Lattice gas on the trellis lattice, with a hard core, V₃, V₄ and V₅

The infinite trellis lattice has sites (0,0), (0,1), repeated with periods (2,0) and (1,2), with metric R² = x² + 3y². Each site has an occupation n = 0 or 1, and H = Σ V nᵢnⱼ, counting each pair once, with couplings labelled by symmetry class. No two particles may form a pair of class 1, 2 or 2′.

class | R² | example | pairs per site
1 | 3 | (0,0) to (0,1) | 1/2
2 | 4 | (1,−1) to (0,0) | 1
2′ | 4 | (0,0) to (2,0) | 1
3 | 7 | (0,0) to (2,1) | 1
4 | 12 | (3,−1) to (0,0) | 1
5 | 13 | (0,0) to (1,2) | 2

Bound the least energy per site E₀ at each density θ from 0 to close packing, for (V₃, V₄, V₅) = (10, −4, 11), (20, 11, 6), (5, 1, 2) and (3, 1, 2).

With spatial averages θ = ⟨n⟩ and P = ⟨nᵢnⱼ⟩, the energy per site is E = V₃P₃ + V₄P₄ + 2V₅P₅. An inequality that holds in every state of a small cluster can be averaged over all the cluster's symmetry images. That makes it a linear constraint on these moments in any configuration, periodic or not. Below, a, b, c, … are the values on a cluster's sites, in order, and brackets give the classes of their pairs. Coexisting domains of two structures attain the chord between their points (θ, E). Kanamori's method proves a chord to be E₀ by writing E minus the chord as a sum of nonnegative terms.

For (10, −4, 11), E = 10P₃ − 4P₄ + 22P₅. A search of periodic cells suggests these structures, with moments (θ, P₃, P₄, P₅):
I: the empty lattice; (0, 0, 0, 0); E = 0
II: particles only where x + 3y ≡ 0 mod 6 (12-site cell); (1/6, 0, 1/6, 0); E = −2/3
III: particles only where 4x + y ≡ 0, 7 mod 10 (10-site cell); (1/5, 0, 1/10, 0); E = −2/5
IV: particles only where 2x − 3y ≡ 0, 9 mod 16 (8-site cell); (1/4, 1/8, 1/8, 0); E = 3/4
V: particles only where 2x − y ≡ 0, 1 mod 6 (6-site cell); (1/3, 1/6, 1/3, 1/6); E = 4

On the pair a (3,−1), b (0,0) [in class 4], L₁ = ⟨a(1−b)⟩ = θ − P₄ ≥ 0.
Chord I–II is exact, as E + 4θ = 4L₁ + 10P₃ + 22P₅ ≥ 0.
On the 8-site cluster a (1,−1), b (−2,0), c (0,0), d (2,0), e (−2,1), f (0,1), g (2,1), k (1,2), add these lines, whose means follow the arrows:
  −(c + d + f + g) → −4θ
  cg + df → 2P₃
  −(ab + ek) → −2P₄
  af + ag + ck + dk → 4P₅
Over 36 allowed states the least sum is −1, so L₂ = 1 − 4θ + 2P₃ − 2P₄ + 4P₅ ≥ 0.
Chord II–III is exact, as E − (8θ − 2) = 2L₂ + 6P₃ + 14P₅ ≥ 0.
On a (0,0), b (2,0), c (0,1), d (2,1), e (1,2) [ab, ac, bd, cd, ce, de excluded; ad, bc in class 3; ae, be in 5], the integer N = a+b+c+d+e has ⟨N⟩ = 5θ and ⟨N²⟩ = 5θ + 4P₃ + 4P₅, so (N−1)(N−2) ≥ 0 gives L₃ = 1 − 5θ + 2P₃ + 2P₅ ≥ 0.
Chord III–IV is exact, as E − (23θ − 5) = 2L₂ + 3L₃ + 8P₅ ≥ 0.
On a (0,0), b (0,1), c (−1,2), d (1,2) [ab, bc, bd, cd excluded; ac, ad in 5], N = a+b+c+d has ⟨N⟩ = 4θ and ⟨N²⟩ = 4θ + 4P₅, so (N−1)(N−2) ≥ 0 gives L₄ = 1 − 4θ + 2P₅ ≥ 0.
Chord IV–V is exact, as E − (39θ − 9) = 2L₂ + 3L₃ + 4L₄ ≥ 0.
On (0,0), (2,1), (1,2) [bc excluded; ab in 3; ac in 5], (b+c−a)(b+c−a−1) ≥ 0 gives L₅ = θ − P₃ − P₅ ≥ 0.
Also 1/3 − θ = (1/3)L₃ + (2/3)L₅, so V is close-packed.

So at chemical potential μ the ground state has θ = 1/6 for −4 < μ < 8, θ = 1/5 for 8 < μ < 23 and θ = 1/4 for 23 < μ < 39. A linear program at fixed θ also bounds E₀, starting from the range that the one-site moment leaves each term alone (Fréchet's inequalities). The table gives its bound at the θ of II, III, IV and V as larger clusters are admitted, and the worst gap there, relative to |E| = 4 of V.

θ | 1/6 | 1/5 | 1/4 | 1/3 | gap
each term alone (Fréchet) | −2/3 | −4/5 | −1 | −4/3 | 133%
plus L on ≤ 3 sites | −2/3 | −4/5 | −1 | −4/3 | 133%
plus L on ≤ 4 sites | −2/3 | −4/5 | −1 | 7/3 | 44%
plus L on ≤ 5 sites | −2/3 | −4/5 | 1/4 | 4 | 13%
plus L on ≤ 8 sites | −2/3 | −2/5 | 3/4 | 4 | 0

For (20, 11, 6), E = 20P₃ + 11P₄ + 12P₅. The candidates are:
I: θ = 0, E = 0
VI: particles only where 2x + 3y ≡ 1 mod 6 (6-site cell); (1/6, 0, 0, 0); E = 0
VII: particles only where 2x − y ≡ 0 mod 8 (4-site cell); (1/4, 0, 0, 1/8); E = 3/2
V: θ = 1/3, E = 9

Chord I–VI is exact, as E = 20P₃ + 11P₄ + 12P₅ ≥ 0.
On a (−2,0), b (0,0), c (2,0), d (−2,1), e (0,1), f (2,1), g (−1,2), k (1,2), add:
  −2(b + d + e + f + g + k) → −12θ
  2(bd + bf) + ae + ce → 6P₃
  2(dk + fg) → 4P₄
  2(ag + bg + bk + ck) → 8P₅
  2df − 2ac → 0, in a further class 6, with R² = 16
Over 33 allowed states the least sum is −2, so L₆ = 1 − 6θ + 3P₃ + 2P₄ + 4P₅ ≥ 0.
Chord VI–VII is exact, as E − (18θ − 3) = 3L₆ + 11P₃ + 5P₄ ≥ 0.
On (1,−2), (0,0), (2,0) [bc excluded; ab, ac in 5], (b+c−a)(b+c−a−1) ≥ 0 gives L₇ = θ − 2P₅ ≥ 0.
On the rhombus a (−1,−1), b (1,−1), c (0,0), d (2,0) [ab, ac, bc, bd, cd excluded; ad in 4], N = a+b+c+d has ⟨N⟩ = 4θ and ⟨N²⟩ = 4θ + 2P₄, so (N−1)(N−2) ≥ 0 gives L₈ = 1 − 4θ + P₄ ≥ 0.
Chord VII–V is exact, as E − (90θ − 21) = 10L₃ + 4L₇ + 11L₈ ≥ 0.
So θ = 1/6 for 0 < μ < 18 and θ = 1/4 for 18 < μ < 90. At θ = 1/3 the linear program's bound, with Fréchet's inequalities always kept, drops from 9 to 23/3 without L₇ and 16/3 without L₈. No other single L matters there.

For (5, 1, 2), E = 5P₃ + P₄ + 4P₅. The candidates are:
I: θ = 0, E = 0
VI: θ = 1/6, E = 0
III: θ = 1/5, E = 1/10
VII: θ = 1/4, E = 1/2
V: θ = 1/3, E = 11/6

Chord I–VI is exact, as E = 5P₃ + P₄ + 4P₅ ≥ 0.
Chord VI–III is exact, as E − (3θ − 1/2) = (1/2)L₆ + (7/2)P₃ + 2P₅ ≥ 0.
Chord III–VII is exact, as E − (8θ − 3/2) = L₃ + (1/2)L₆ + (3/2)P₃ ≥ 0.
Chord VII–V is exact, as E − (16θ − 7/2) = (5/2)L₃ + (1/2)L₇ + L₈ ≥ 0.
So θ = 1/6 for 0 < μ < 3, θ = 1/5 for 3 < μ < 8 and θ = 1/4 for 8 < μ < 16. At θ = 1/3 the linear program's bound drops from 11/6 to 5/3 without L₇ and 3/2 without L₈. No other single L matters there.

For (3, 1, 2), E = 3P₃ + P₄ + 4P₅. The candidates are:
I: θ = 0, E = 0
VI: θ = 1/6, E = 0
III: θ = 1/5, E = 1/10
VII: θ = 1/4, E = 1/2
VIII: particles only where 6x − y ≡ 0, 2, 5, 8, 11, 13 mod 22 (22-site cell); (3/11, 3/22, 3/22, 1/22); E = 8/11
IX: particles only where 8x + y ≡ 0, 2, 4, 10, 13, 19, 21, 23, 24, 33 mod 34 (34-site cell); (5/17, 5/34, 3/17, 3/34); E = 33/34
V: θ = 1/3, E = 3/2

Chord I–VI is exact, as E = 3P₃ + P₄ + 4P₅ ≥ 0.
Chord VI–III is exact, as E − (3θ − 1/2) = (1/2)L₆ + (3/2)P₃ + 2P₅ ≥ 0.
On a (0,0), b (2,0), c (0,1), d (2,1), e (−1,2), f (1,2), g (3,2), k (1,3), add:
  −(a + b + e + g + k) − 2(c + d + f) → −11θ
  ad + bc + ek + gk → 4P₃
  cg + de → 2P₄
  ae + af + bf + bg + ck + dk → 6P₅
Over 43 allowed states the least sum is −2, so L₉ = 2 − 11θ + 4P₃ + 2P₄ + 6P₅ ≥ 0.
Chord III–VII is exact, as E − (8θ − 3/2) = (1/2)L₃ + (1/2)L₉ ≥ 0.
On a (0,0), b (0,1), c (2,1), d (−1,2), e (1,2) [ab, bc, bd, be, ce, de excluded; ac in 3; cd in 4; ad, ae in 5], N = a+b+c+d+e has ⟨N⟩ = 5θ and ⟨N²⟩ = 5θ + 2P₃ + 2P₄ + 4P₅, so (N−1)(N−2) ≥ 0 gives L₁₀ = 1 − 5θ + P₃ + P₄ + 2P₅ ≥ 0.
Chord VII–VIII is exact, as E − (10θ − 2) = L₃ + L₁₀ ≥ 0.
On a (−3,−1), b (−1,−1), c (1,−1), d (3,−1), e (−4,0), f (−2,0), g (0,0), k (2,0), l (4,0), m (−4,1), o (−2,1), p (0,1), r (2,1), s (4,1), t (−5,2), u (−3,2), v (−1,2), w (1,2), β (3,2), γ (5,2), ζ (−1,3), η (1,3), add:
  −(m + s + t + u + β + γ + ζ + η) − 2(a + d + e + l) − 3(b + c + f + k) − 4(o + r + v + w) − 6(g + p) → −56θ
  2(go + gr + vη + wζ) + eo + fp + kp + lr − (uζ + βη) → 10P₃
  ag + be + cl + dg + ot + ow + rv + rγ → 8P₄
  2(gv + gw + pζ + pη) + ao + bo + bp + cp + cr + dr + et + eu + lβ + lγ → 18P₅
  fr + ko − (tζ + γη) → 0, in a further class 7, with R² = 19
  oη + rζ − (mζ + sη) → 0, in a further class 8, with R² = 21
Over 7,253 allowed states the least sum is −12, so L₁₁ = 6 − 28θ + 5P₃ + 4P₄ + 9P₅ ≥ 0.
Chord VIII–IX is exact, as E − ((91/8)θ − 19/8) = (7/8)L₃ + (1/4)L₁₁ ≥ 0.
Chord IX–V is exact, as E − ((27/2)θ − 3) = (3/2)L₃ + (1/2)L₄ + L₈ ≥ 0.
So θ = 1/6 for 0 < μ < 3, θ = 1/5 for 3 < μ < 8, θ = 1/4 for 8 < μ < 10, θ = 3/11 for 10 < μ < 91/8 and θ = 5/17 for 91/8 < μ < 27/2. At θ = 1/3 the linear program's bound drops from 3/2 to 17/12 without L₈. No other single L matters there.

The searches whose results were kept took 2 s.